Ising model on the star lattice, with J₁, J₂, J₃, J₄, J₆ and h

The infinite star lattice has sites (0,−5), (−5,0), (5,0), (3,1), (1,3), (0,5), repeated with periods (4,4) and (−4,8), with metric R² = x² + xy + y². Each site has a spin σ = ±1, and H = Σ J σᵢσⱼ − Σ h σᵢ, counting each pair once, with couplings labelled by symmetry class.

class | R² | example | pairs per site
1 | 3 | (5,0) to (3,1) | 1
2 | 4 | (3,1) to (1,3) | 1/2
3 | 13 | (5,0) to (1,3) | 2
4 | 25 | (5,0) to (0,5) | 1
6 | 28 | (5,0) to (−1,4) | 1

Bound the ground-state energy per site, E₀, for (J₁, J₂, J₃, J₄, J₆, h) = (5, 4, −1, 4, −3, 7), (4, −1, 1, −1, 1, 3), (12, 8, 3, 1, 1, 36), (3, −1, 1, 1, 1, 13), (8, 6, 5, −1, −2, 1) and (8, 4, 2, 1, −1, 7).

With spatial averages M = ⟨σ⟩ and C = ⟨σᵢσⱼ⟩, the energy per site is E = J₁C₁ + (1/2)J₂C₂ + 2J₃C₃ + J₄C₄ + J₆C₆ − hM. An inequality that holds in every state of a small cluster can be averaged over all the cluster's symmetry images. That makes it a linear constraint on these moments in any configuration, periodic or not. Below, a, b, c, … are the values on a cluster's sites, in order, and brackets give the classes of their pairs. Each step adds a constraint that the last optimum violates, and minimizes E again. The steps were picked from a wider search, with the final certificate known.

For (5, 4, −1, 4, −3, 7), E = −7M + 5C₁ + 2C₂ − 2C₃ + 4C₄ − 3C₆. Term by term, E ≥ −23 at the moments (M, C₁, C₂, C₃, C₄, C₆) = (1, −1, −1, 1, −1, 1).
On the pair a (5,0), b (0,5) [in class 4], L₁ = ⟨(1−a)(1−b)⟩ = 1 − 2M + C₄ ≥ 0. It was −2 at the last optimum; now linear programming gives E ≥ −16 at (0, −1, −1, 1, −1, 1).
On the triangle a (5,0), b (3,1), c (−1,4) [ab in class 1; bc in 3; ac in 6], ⟨(a+b−c)²⟩ = 3 + 2C₁ − 2C₃ − 2C₆ ≥ 1, as the sum is odd, so L₂ = 1 + C₁ − C₃ − C₆ ≥ 0. It was −2; now E ≥ −12 at (0, −1, −1, −1, −1, 1).
On (4,−1), (5,0), (3,1) [all pairs in class 1], (a+b+c)² ≥ 1 gives L₃ = 1 + 3C₁ ≥ 0. It was −2; now E ≥ −10 at (0, −1/3, −1, −1/3, −1, 1).
On (4,−1), (5,0), (0,5) [ab in 1; bc in 4; ac in 6], (b+c−a)² ≥ 1 gives L₄ = 1 − C₁ + C₄ − C₆ ≥ 0. It was −2/3; now E ≥ −29/3 at (1/3, −1/3, −1, −1/3, −1/3, 1).
On (3,1), (1,3) [in class 2], L₅ = ⟨(1−a)(1−b)⟩ = 1 − 2M + C₂ ≥ 0. It was −2/3; now E ≥ −28/3 at (0, −1/3, −1, 1/3, −1, 1/3).
The certificate is E + 28/3 = 3L₁ + 2L₂ + (4/3)L₃ + L₄ + (1/2)L₅ + (3/2)(1 + C₂), in which no term is negative. From above, a search of periodic cells suggests σ = −1 only at (3,−4), (−1,−3), (4,−1), (5,0), (−4,1), (1,3), (−3,4), (7,5), (0,7), with periods (12,0), (0,12) (18-site cell). Per cell 12 of 18, 9 of 9, 12 of 36, 18 of 18 and 6 of 18 pairs are antiparallel, which matches the optimum, so E₀ = −28/3.
Relative to the ordering energy (a uniformly random configuration’s energy minus this one’s), 28/3, the gap went 146%, 71%, 29%, 7.1%, 3.6%, 0, and dropping one constraint reopens it to 32% (L₁), 18% (L₂), 29% (L₃), 7.1% (L₄) or 3.6% (L₅). For general couplings the multipliers are J₄ + J₆ − 2J₃ on L₁, −2J₃ on L₂, (J₁ + 4J₃ − J₆)/3 on L₃, 2J₃ − J₆ on L₄, (4J₃ − 2J₄ − 2J₆ + h)/2 on L₅ and (J₂ − 4J₃ + 2J₄ + 2J₆ − h)/2 on (1 + C₂). Varying J₄ alone, the proof holds for 5/2 ≤ J₄ ≤ 9/2.

For (4, −1, 1, −1, 1, 3), E = −3M + 4C₁ − (1/2)C₂ + 2C₃ − C₄ + C₆. With L₁ to L₅, E ≥ −53/6 at (1, −1/3, 1, −1, 1, −1).
On (5,0), (3,1) [in class 1], L₆ = ⟨(1−a)(1−b)⟩ = 1 − 2M + C₁ ≥ 0. It was −4/3; now E ≥ −41/6 at (1/3, −1/3, 1, −1, 1, −1).
On the sites of L₂, (a+b+c)² ≥ 1 gives L₇ = 1 + C₁ + C₃ + C₆ ≥ 0. It was −4/3; now E ≥ −11/2 at (1/3, −1/3, 1, −1, 1, 1/3).
On (4,−1), (5,0), (1,3) [ab in 1; ac, bc in 3], (a+b+c)² ≥ 1 gives L₈ = 1 + C₁ + 2C₃ ≥ 0. It was −4/3; now E ≥ −29/6 at (1/3, −1/3, 1, −1/3, 1, −1/3).
The certificate is E + 29/6 = (1/3)L₃ + (3/2)L₆ + L₇ + (1/2)L₈ + (1/2)(1 − C₂) + (1 − C₄). Take σ = −1 only where x ≡ 0, 5, 7 mod 12 (18-site cell). Per cell 12 of 18, 0 of 9, 24 of 36, 0 of 18 and 12 of 18 pairs are antiparallel, which matches the optimum, so E₀ = −29/6.
Relative to the ordering energy, 29/6, the gap went 83%, 41%, 14%, 0, and dropping one constraint reopens it to 14% (L₃), 41% (L₆), 14% (L₇) or 14% (L₈). For general couplings the multipliers are (2J₁ − 2J₃ − J₆ − h)/6 on L₃, h/2 on L₆, J₆ on L₇, (2J₃ − J₆)/2 on L₈, −J₂/2 on (1 − C₂) and −J₄ on (1 − C₄). Varying h alone, the proof holds for 0 ≤ h ≤ 5.

For (12, 8, 3, 1, 1, 36), E = −36M + 12C₁ + 4C₂ + 6C₃ + C₄ + C₆. With L₁ to L₈, E ≥ −26 at (1, 1, 1, −1, 1, −1).
On (5,0), (1,3) [in class 3], L₉ = ⟨(1−a)(1−b)⟩ = 1 − 2M + C₃ ≥ 0. It was −2; now E ≥ −20 at (1/3, −1/3, −1/3, −1/3, −1/3, −1/3).
On a (4,−1), b (5,0), c (3,1), d (1,3) [ab, ac, bc in 1; cd in 2; ad, bd in 3], ⟨(a+b+c+d−1)²⟩ = 5 − 8M + 6C₁ + 2C₂ + 4C₃ ≥ 1, so L₁₀ = 2 − 4M + 3C₁ + C₂ + 2C₃ ≥ 0. It was −4/3; now E ≥ −19 at (1/2, 0, 0, 0, 0, −1).
On (5,0), (−1,4) [in class 6], L₁₁ = ⟨(1−a)(1−b)⟩ = 1 − 2M + C₆ ≥ 0. It was −1; now E ≥ −18 at (1/2, 0, 0, 0, 0, 0).
On a (4,−1), b (5,0), c (3,1), d (1,3), e (0,5) [ab, ac, bc, de in 1; cd in 2; ad, bd, ce in 3; be in 4; ae in 6], ⟨(a+b+c+d+e−2)²⟩ = 9 − 20M + 8C₁ + 2C₂ + 6C₃ + 2C₄ + 2C₆ ≥ 1, so L₁₂ = 4 − 10M + 4C₁ + C₂ + 3C₃ + C₄ + C₆ ≥ 0. It was −1; now E ≥ −17 at (1/2, 0, 0, 0, 0, 1).
The certificate is E + 17 = (11/4)L₅ + (29/4)L₆ + (5/2)L₉ + (1/4)L₁₀ + L₁₂. Take σ = −1 only at (−1,−3), (4,−3), (7,0), (−4,3), (1,3), (1,8), with periods (8,8), (−8,16) (24-site cell). Per cell 12 of 24, 6 of 12, 24 of 48, 0 of 24 and 12 of 24 pairs are antiparallel, and the moments are (1/2, 0, 0, 0, 1, 0), so E₀ = −17.
Relative to the ordering energy, 17, the gap went 53%, 18%, 12%, 5.9%, 0, and dropping one constraint reopens it to 24% (L₅), 21% (L₆), 18% (L₉), 2.0% (L₁₀) or 5.9% (L₁₂). The simpler choice of σ = −1 only where 8x + y ≡ 1, 11 mod 18 (18-site cell) has moments (5/9, 1/9, 1/9, 1/9, 1/9, 7/9), so the certificate's nonzero terms are L₁₀ = 4/9 and L₁₂ = 2/9, and it lies (1/4)·(4/9) + 2/9 = 1/3 above the lower bound.

For (3, −1, 1, 1, 1, 13), E = −13M + 3C₁ − (1/2)C₂ + 2C₃ + C₄ + C₆. With L₁ to L₁₂, E ≥ −7 at (1/2, 0, 1, 0, 0, 0).
On a (4,−1), b (5,0), c (3,1), d (−1,4), e (0,5) [ab, ac, bc, de in 1; cd, ce in 3; ad, be in 4; ae, bd in 6], ⟨(a+b+c+d+e−2)²⟩ = 9 − 20M + 8C₁ + 4C₃ + 4C₄ + 4C₆ ≥ 1, so L₁₃ = 2 − 5M + 2C₁ + C₃ + C₄ + C₆ ≥ 0. It was −1/2; now E ≥ −69/10 at (3/5, 1/5, 1, 1/5, 1/5, 1/5).
The certificate is E + 69/10 = (4/5)L₁ + (13/5)L₆ + (9/5)L₉ + (4/5)L₁₁ + (1/5)L₁₃ + (1/2)(1 − C₂). Take σ = −1 only at (−1,−3), (−3,−1), (17,0), (19,0), (3,1), (1,3), (7,5), (5,7), (0,17), (0,19), with periods (12,12), (−12,24) (54-site cell). Per cell 20 of 54, 0 of 27, 40 of 108, 20 of 54 and 20 of 54 pairs are antiparallel, and the moments are (17/27, 7/27, 1, 7/27, 7/27, 7/27), so −69/10 ≤ E₀ ≤ −371/54. The gap, (1/5)·(4/27) = 4/135, comes from L₁₃ = 4/27. The search did not close it.
Relative to the ordering energy, 371/54, the gap went 1.9%, 0.43%, and dropping one constraint widens it to 7.1% (L₁), 17% (L₆), 33% (L₉), 24% (L₁₁) or 1.9% (L₁₃). The simpler choice of σ = −1 only where x + y ≡ 0 mod 8 (12-site cell) has moments (2/3, 1/3, 1, 1/3, 1/3, 1/3), so the certificate's nonzero term is L₁₃ = 1/3, and it lies (1/5)·(1/3) = 1/15 above the lower bound.

For (8, 6, 5, −1, −2, 1), E = −M + 8C₁ + 3C₂ + 10C₃ − C₄ − 2C₆. With L₁ to L₁₃, E ≥ −71/6 at (−1/6, −1/3, −1, −1/3, 1, 1).
On (5,0), (3,1), (1,3) [ab in 1; bc in 2; ac in 3], (a+b+c)² ≥ 1 gives L₁₄ = 1 + C₁ + C₂ + C₃ ≥ 0. It was −2/3; now E ≥ −10 at (0, −1/3, −1/3, −1/3, 1, 1).
On the sites of L₄, (a+b−c)² ≥ 1 gives L₁₅ = 1 + C₁ − C₄ − C₆ ≥ 0. It was −4/3; now E ≥ −26/3 at (0, −1/3, −1/3, −1/3, −1/3, 1).
On a (4,−1), b (5,0), c (7,0), d (3,1), e (8,1), f (1,3), g (8,3), k (0,5), l (0,7), add these lines, whose means follow the arrows:
  4(ab + ad + bd) → 12C₁
  3(bc + df) → 6C₂
  3(ac + af + bf + cd) − (be + dk) → 10C₃
  −(bk + de) → −2C₄
  −3(ae + ak) → −6C₆
  2cf − (bg + dl) → 0, in a further class 5, with R² = 27
  bl + dg − (ck + ef) → 0, in a further class 7, with R² = 39
  2ek − 2gl → 0, in a further class 8′, with R² = 48
Over 2⁹ states the least sum is −12, so L₁₆ = 6 + 6C₁ + 3C₂ + 5C₃ − C₄ − 3C₆ ≥ 0. It was −4/3; now E ≥ −41/5 at (1/5, 1/5, −3/5, −3/5, 3/5, 3/5).
On the sites of L₁₃, ⟨(c+d+e−a−b)²⟩ = 5 + 4C₃ − 4C₄ − 4C₆ ≥ 1, so L₁₇ = 1 + C₃ − C₄ − C₆ ≥ 0. It was −4/5; now E ≥ −8 at (0, −1/3, −1/3, −1/3, 1/3, 1/3).
The certificate is E + 8 = (1/8)L₃ + (21/8)L₈ + (1/4)L₁₀ + (5/4)L₁₄ + (1/2)L₁₆ + (1/2)L₁₇. Take σ = −1 only where 4x − y ≡ 1, 5, 7, 11, 16, 19, 23, 28, 32, 37, 41, 44 mod 48 (24-site cell). Per cell 16 of 24, 8 of 12, 32 of 48, 8 of 24 and 8 of 24 pairs are antiparallel, which matches the optimum, so E₀ = −8.
Relative to the ordering energy, 8, the gap went 48%, 25%, 8.3%, 2.5%, 0, and dropping one constraint reopens it to 40% (L₈), 2.5% (L₁₀), 8.8% (L₁₄), 8.3% (L₁₆) or 2.5% (L₁₇). Dropping just L₃ costs nothing. As C₆ = 1/3 + (5/12)L₃ + (1/4)L₈ + (3/2)L₁₄ − (1/2)L₁₆ + (1/2)L₁₇, any configuration within ε of E₀ has 1/3 − ε ≤ C₆ ≤ 1/3 + (10/3)ε.

For (8, 4, 2, 1, −1, 7), E = −7M + 8C₁ + 2C₂ + 4C₃ + C₄ − C₆. With L₁ to L₁₇, E ≥ −6 at (0, −1/3, −1/3, −1/3, −1, 1/3).
On a (5,0), b (3,1), c (1,3), d (0,5) [ab, cd in 1; bc in 2; ac, bd in 3; ad in 4], ⟨(a+b+c+d−1)²⟩ = 5 − 8M + 4C₁ + 2C₂ + 4C₃ + 2C₄ ≥ 1, so L₁₈ = 2 − 4M + 2C₁ + C₂ + 2C₃ + C₄ ≥ 0. It was −2/3; now E ≥ −53/9 at (1/9, −1/3, 1/9, −1/3, −1/3, 1).
On the sites of L₁₆, add:
  2(ab + ad + bd) → 6C₁
  2(bc + df) → 4C₂
  3(ac + af) + 2(bf + cd) → 10C₃
  −3(ae + ak) → −6C₆
  2cf − (bg + dl) → 0, in class 5
  bl + dg − (ck + ef) → 0, in class 7
  2ek − 2gl → 0, in class 8′
Over 2⁹ states the least sum is −10, so L₁₉ = 5 + 3C₁ + 2C₂ + 5C₃ − 3C₆ ≥ 0. It was −4/9; now E ≥ −35/6 at (1/6, −1/3, 1/3, −1/3, −1/3, 1).
On a (1,−4), b (3,−4), c (−1,−3), d (4,−3), e (−3,−1), f (4,−1), g (5,0), k (−4,1), l (3,1), m (−4,3), o (1,3), p (−3,4), r (−1,4), add:
  −(a + c + d + e + f + k + l + m + o + p) − 2g → −12M
  2(ek + fg + gl) + ac + bd + fl + mp + or → 11C₁
  ab + ce + df + km + lo + pr → 6C₂
  4(dg + go) + ad + ae + bc + ck + dl + em + fo + kp + mr + op → 18C₃
  ak + cd + ep + mo → 4C₄
  −6(bg + gr) → −12C₆
  al + am + cf + cp + fp + lm − 3(bo + dr) → 0, in class 7
  2br − (dk + eo) → 0, in class 8′
Over 2¹³ states the least sum is −21, so L₂₀ = 21 − 12M + 11C₁ + 6C₂ + 18C₃ + 4C₄ − 12C₆ ≥ 0. It was −2; now E ≥ −23/4 at (1/12, −1/3, −1/3, −1/6, −1/3, 5/6).
The certificate is E + 23/4 = (5/16)L₂ + L₃ + (19/24)L₁₀ + (5/6)L₁₈ + (1/16)L₁₉ + (1/24)L₂₀. Take σ = −1 only at (8,−9), (−1,−8), (7,−7), (0,−5), (1,−4), (4,−3), (11,−3), (−8,−1), (9,−1), (−5,0), (17,0), (−4,1), (3,1), (15,1), (1,3), (−3,4), (7,5), (−7,7), (5,7), (−9,8), (−1,9), (−3,11), (1,15), (0,17), with periods (12,12), (−12,24) (54-site cell). Per cell 36 of 54, 16 of 27, 64 of 108, 36 of 54 and 4 of 54 pairs are antiparallel, and the moments are (1/9, −1/3, −5/27, −5/27, −1/3, 23/27), so −23/4 ≤ E₀ ≤ −155/27. The gap, (1/16)·(4/27) = 1/108, comes from L₁₉ = 4/27. The search did not close it.
Relative to the ordering energy, 155/27, the gap went 4.5%, 2.6%, 1.6%, 0.16%, and dropping one constraint widens it to 2.0% (L₂), 26% (L₃), 2.2% (L₁₀), 4.5% (L₁₈) or 1.6% (L₂₀). Dropping just L₁₉ costs nothing. The simpler choice of σ = −1 only where x + y ≡ 0 mod 2 (6-site cell) has moments (1/3, −1/3, 1, −1/3, −1/3, 1), so the certificate's nonzero term is L₁₉ = 4/3, and it lies (1/16)·(4/3) = 1/12 above the lower bound.

The searches whose results were kept took 2 s.